The saturation field of the spin-½ Heisenberg chain with pendant triangles

Each cell n ∈ ℤ has spins aₙ, bₙ and cₙ of length ½ (ħ = 1), and

H = H₀ − h Sᶻ_total, with H₀ = Σₙ [aₙ·aₙ₊₁ − 2 (aₙ·bₙ + aₙ·cₙ) + 2 bₙ·cₙ].

Bracket h_sat, the least h at which the polarized state is a ground state.

Bounds and percentage ranges are rounded outwards (lower ends down, upper ends up). Excesses come from the printed numbers.

The polarized state has ⟨H₀⟩ = 1/4 − 2 × 2 × 1/4 + 2 × 1/4 = −0.25 per cell. A magnon (one spin lowered by a step) of momentum k costs an eigenvalue of h + T, where the Hermitian matrix T has

T_aa = 1 + cos k, T_bb = 0, T_cc = 0, T_ab = −1, T_ac = −1, T_bc = 1.

With u = cos k, det(h + T) = (h − 1)(h² + uh + 2h + u − 1). The largest root in h is the same at every k (a flat band). Below it a magnon lowers the energy, so h_sat ≥ h₁ = 1.

For each spin let ν = ½ − Sᶻ and β = S⁺. Then, summing the quadratic form over sites, H = const + β†(h + T)β + V, with

V = Σₙ [ν(aₙ)ν(aₙ₊₁) − 2 [ν(aₙ)ν(bₙ) + ν(aₙ)ν(cₙ)] + 2 ν(bₙ)ν(cₙ)].

At h = 1, with |A|² = A†A, β†(h + T)β = Σₙ [|a⁺ₙ − b⁺ₙ − c⁺ₙ|² + (1/2) |a⁺ₙ + a⁺ₙ₊₁|²]. Magnons attract through ν(aₙ)ν(bₙ) and ν(aₙ)ν(cₙ), so h₁ might not suffice.

N magnons that change H₀ by E prove h_sat ≥ −E/N. On Bloch sums of the magnon pairs a₁b₁, a₁c₁, b₁a₂ and c₁a₂ with momentum 0, H₀ changes by [[−1, 1, 0.5, 0], [1, −1, 0, 0.5], [0.5, 0, 1, 1], [0, 0.5, 1, 1]], with lowest level at most −2.1180, so h_sat ≥ 1.0590, above h₁. Each row below limits the span from the first magnon to the last, in sites ordered a₁, b₁, c₁, a₂, …, which cramps the larger N.

N | greatest span | states | momentum | mean span | h_sat ≥ | above h₁?
2 | 48 | 144 | 0 | 2.1 | 1.1861 | yes
3 | 24 | 828 | 0 | 4.0 | 1.2144 | yes
4 | 16 | 1680 | 0 | 6.5 | 1.1937 | yes
5 | 12 | 1485 | 0 | 9.2 | 1.1653 | yes
6 | 12 | 2376 | 0 | 9.9 | 1.1687 | yes

The three magnons favour a₁b₁b₂ (11%), a₁b₁c₂ (11%) and a₁c₁b₂ (11%), with the rest spread over other configurations.

From above, H is the sum of the translates of

K = a₁·a₂ − 2 (a₁·b₁ + a₁·c₁) + 2 b₁·c₁ − h[(1/2) (aᶻ₁ + aᶻ₂) + bᶻ₁ + cᶻ₁],

whose polarized state lies below all its states with 1, 2, 3 and 4 magnons beyond h ≈ 1.3723, 1.333, 0.500 and 0.000, so h_sat ≤ 1.373. Longer runs of sites, and added terms that cancel between translates, give these upper bounds:

best cluster tried of each length | equal shares | best terms added | excess over 1.2144 | time
a₁…a₂ | 1.373 | 1.334 | 9.8% | 0.05 s
c₁…a₃ | 1.689 | 1.334 | 9.8% | 0.05 s
a₁…c₂ | 1.334 | 1.334 | 9.8% | 0.05 s
a₁…a₃ | 1.437 | 1.252 | 3.1% | 0.1 s
a₁…b₃ | 1.691 | 1.252 | 3.1% | 0.3 s
a₁…c₃ | 1.474 | 1.25001 | 2.9% | 0.7 s
a₁…a₄ | 1.387 | 1.227 | 1.0% | 5 s

So 1.2144 ≤ h_sat ≤ 1.227, which exceeds h₁ by 21.4 to 22.7%. The lower bound comes from the row with N = 3 and greatest span 24, and the upper from the row a₁…a₄, by separate certificates that are not printed.

With coupling g on bₙ·cₙ, the cluster a₁…c₃ confirms each h₁ as h_sat to 0.00001:

g | h₁ | reached at
0.5 | 1 | k = π
1 | 1 | k = π
3 | 2 | every k
4 | 3 | every k
6 | 5 | every k